A sum of squares for the Ising model in a tilted field on a trigonal bipyramid

Each site has a spin ½ with Pauli matrices X, Y, Z, and a string is a product of these. Enclose the lowest eigenvalue E₀ of
  (a) H = 3Z₁Z₂ + 3Z₁Z₃ − Z₁Z₄ − Z₁Z₅ + 3Z₂Z₃ − Z₂Z₄ − Z₂Z₅ − Z₃Z₄ − Z₃Z₅ − 5X₁ − 5X₂ − 5X₃ − X₄ − X₅ − Z₁ − Z₂ − Z₃ − Z₄ − Z₅
  (b) H = 2Z₁Z₂ + 2Z₁Z₃ + 2Z₁Z₄ + 2Z₁Z₅ + 2Z₂Z₃ + 2Z₂Z₄ + 2Z₂Z₅ + 2Z₃Z₄ + 2Z₃Z₅ − 2X₁ − 2X₂ − 2X₃ − 2X₄ − 2X₅ − Z₁ − Z₂ − Z₃ − Z₄ − Z₅

Bounds are rounded outwards (lower ones down, upper ones up). Unless stated otherwise, percentages come from the rounded numbers as printed.

(a) Giving each term its own lowest eigenvalue, E₀ ≥ −37. The aim is to write the energy as a constant plus squares A†A, whose means cannot be negative. H is unchanged by the site permutations (1 2 3), (1 2) and (4 5). Average the ground state over the group that these generate, and write ≃ between operators that then have equal means. Then H ≃ 9Z₁Z₂ − 6Z₁Z₄ − 15X₁ − 2X₄ − 3Z₁ − 2Z₄. In A†A, two strings with real coefficients leave a cross term only if they commute, and a relative factor i reverses that. Take
  A₁ = 6 − 4X₅ − 5Z₅
    A₁² = 77 − 48X₅ − 60Z₅ ≃ 77 − 48X₄ − 60Z₄
  A₂ = 1 − 2Z₁ − 2Z₂ − 8Z₃ + 2Z₄ + 7iY₃
    A₂†A₂ = 126 − 4Z₁ − 4Z₂ − 16Z₃ + 4Z₄ + 8Z₁Z₂ + 32Z₁Z₃ − 8Z₁Z₄ + 32Z₂Z₃ − 8Z₂Z₄ − 32Z₃Z₄ − 112X₃ ≃ 126 − 24Z₁ + 4Z₄ + 72Z₁Z₂ − 48Z₁Z₄ − 112X₁
Let W = A₁² + 3A₂†A₂, and compare it with the energy term by term:
operator | coefficient in W | in 24H
Z₁Z₂ | 3·72 = 216 | 216
Z₁Z₄ | 3·(−48) = −144 | −144
X₁ | 3·(−112) = −336 | −360
X₄ | −48 | −48
Z₁ | 3·(−24) = −72 | −72
Z₄ | −60 + 3·4 = −48 | −48
1 | 77 + 3·126 = 455 | 0
So 24H ≃ W − 455 − 24X₁. As ⟨W⟩ ≥ 0 and no string's mean exceeds 1 in size, E₀ ≥ (−455 − 24)/24 = −479/24 ≥ −19.9584.

For an upper bound, take these blocks side by side (unnormalized, with Z = 1 on ↑):
  5|↑↑↑⟩ + 6|↑↑↓⟩ + 6|↑↓↑⟩ + 4|↑↓↓⟩ + 6|↓↑↑⟩ + 4|↓↑↓⟩ + 4|↓↓↑⟩ + 2|↓↓↓⟩ on sites 1, 2 and 3, with ⟨X₁⟩ = ⟨X₂⟩ = ⟨X₃⟩ = 172/185, ⟨Z₁⟩ = ⟨Z₂⟩ = ⟨Z₃⟩ = 41/185, ⟨Z₁Z₂⟩ = ⟨Z₁Z₃⟩ = ⟨Z₂Z₃⟩ = −23/185
  3|↑⟩ + |↓⟩ on site 4, with ⟨X₄⟩ = 3/5, ⟨Z₄⟩ = 4/5
  3|↑⟩ + |↓⟩ on site 5, with ⟨X₅⟩ = 3/5, ⟨Z₅⟩ = 4/5
A term's mean is the product of its parts' means in the blocks. This gives ⟨H⟩ = 3·(−23/185) + 3·(−23/185) − (41/185)·(4/5) − (41/185)·(4/5) + 3·(−23/185) − (41/185)·(4/5) − (41/185)·(4/5) − (41/185)·(4/5) − (41/185)·(4/5) − 5·(172/185) − 5·(172/185) − 5·(172/185) − 3/5 − 3/5 − 41/185 − 41/185 − 41/185 − 4/5 − 4/5 ≤ −19.5935.

Hence −19.9584 ≤ E₀ ≤ −19.5935, a gap of 1.9% of the trial energy's depth below the spectrum's mean (at 0). Numerically (uncertified) E₀ ≈ −19.6883, so the lower bound has 74% of the slack. Of the unrounded lower bound's slack in the ground state, in shares rounded to add up, the squares in turn hold 10%, 64%, and the leftover terms 26%.

(b) Term by term, E₀ ≥ −33. Average as before. Then H ≃ 6Z₁Z₂ + 12Z₁Z₄ − 6X₁ − 4X₄ − 3Z₁ − 2Z₄. Take
  A₁ = 9 + 4Z₁Z₄ + 4Z₂Z₄ + 4Z₃Z₄ − 8X₄ − 3Z₄ − 2iY₂Z₅ − iY₃Z₅
    A₁†A₁ = 207 + 72Z₁Z₄ + 72Z₂Z₄ + 72Z₃Z₄ − 144X₄ − 54Z₄ + 32Z₁Z₂ + 32Z₁Z₃ − 24Z₁ + 32Z₂Z₃ − 24Z₂ − 16X₂Z₄Z₅ − 24Z₃ − 8X₃Z₄Z₅ + 4Y₂Y₃ ≃ 207 + 216Z₁Z₄ − 144X₄ − 54Z₄ + 96Z₁Z₂ − 72Z₁ − 24X₁Z₄Z₅ + 4Y₁Y₂
  A₂ = 4 + 8Z₁Z₅ + 2Z₂Z₅ + 2Z₃Z₅ − X₂ − Z₅ + iY₁Z₂ + iZ₁Y₃ + iY₁Z₄ − 7iY₁Z₅ + 2Z₄Z₅
    A₂†A₂ = 146 + 64Z₁Z₅ + 2Z₂Z₅ + 16Z₃Z₅ − 8X₂ − 8Z₅ + 2Z₄Z₅ + 32Z₁Z₂ + 32Z₁Z₃ − 16Z₁X₂Z₅ − 16Z₁ + 16X₁Z₂Z₅ + 16X₁Z₄Z₅ − 112X₁ + 32Z₁Z₄ + 8Z₂Z₃ − 4Z₂ + 10Z₂Z₄ − 4X₂Z₃Z₅ − 4Z₃ + 4Z₁X₃Z₅ + 8Z₃Z₄ + 2X₂Z₅ − 2Y₁Y₂ − 4X₂Z₄Z₅ − 4Z₄ ≃ 146 + 132Z₁Z₄ − 120X₁ − 12Z₄ + 2Z₄Z₅ + 72Z₁Z₂ − 24Z₁ + 12X₁Z₄Z₅ + 2X₁Z₄ − 2Y₁Y₂
Let W = A₁†A₁ + 2A₂†A₂:
operator | in W | in 40H
Z₁Z₂ | 96 + 2·72 = 240 | 240
Z₁Z₄ | 216 + 2·132 = 480 | 480
X₁ | 2·(−120) = −240 | −240
X₄ | −144 | −160
Z₁ | −72 + 2·(−24) = −120 | −120
Z₄ | −54 + 2·(−12) = −78 | −80
X₁Z₄Z₅ | −24 + 2·12 = 0 | 0
Y₁Y₂ | 4 + 2·(−2) = 0 | 0
Z₄Z₅ | 2·2 = 4 | 0
X₁Z₄ | 2·2 = 4 | 0
1 | 207 + 2·146 = 499 | 0
So 40H ≃ W − 499 − 16X₄ − 2Z₄ − 4Z₄Z₅ − 4X₁Z₄. Thus E₀ ≥ (−499 − 16 − 2 − 4 − 4)/40 = −105/8 = −13.125.

For an upper bound, take these blocks side by side:
  |↑↑↑⟩ + 3|↑↑↓⟩ + 3|↑↓↑⟩ + 6|↑↓↓⟩ + 3|↓↑↑⟩ + 6|↓↑↓⟩ + 6|↓↓↑⟩ + 5|↓↓↓⟩ on sites 1, 2 and 3, with ⟨X₁⟩ = ⟨X₂⟩ = ⟨X₃⟩ = 6/7, ⟨Z₁⟩ = ⟨Z₂⟩ = ⟨Z₃⟩ = −51/161, ⟨Z₁Z₂⟩ = ⟨Z₁Z₃⟩ = ⟨Z₂Z₃⟩ = −19/161
  3|↑⟩ + |↓⟩ on site 4, with ⟨X₄⟩ = 3/5, ⟨Z₄⟩ = 4/5
  3|↑⟩ + |↓⟩ on site 5, with ⟨X₅⟩ = 3/5, ⟨Z₅⟩ = 4/5
This gives ⟨H⟩ = 2·(−19/161) + 2·(−19/161) + 2·(−51/161)·(4/5) + 2·(−51/161)·(4/5) + 2·(−19/161) + 2·(−51/161)·(4/5) + 2·(−51/161)·(4/5) + 2·(−51/161)·(4/5) + 2·(−51/161)·(4/5) − 2·(6/7) − 2·(6/7) − 2·(6/7) − 2·(3/5) − 2·(3/5) + 51/161 + 51/161 + 51/161 − 4/5 − 4/5 = −9613/805 ≤ −11.9416.

Hence −13.125 ≤ E₀ ≤ −11.9416, a gap of 9.9% of the trial energy's depth below the spectrum's mean (at 0). Numerically E₀ ≈ −12.6042, so the upper bound has 56% of the slack. The squares hold 37%, 15%, and the leftover terms 48%.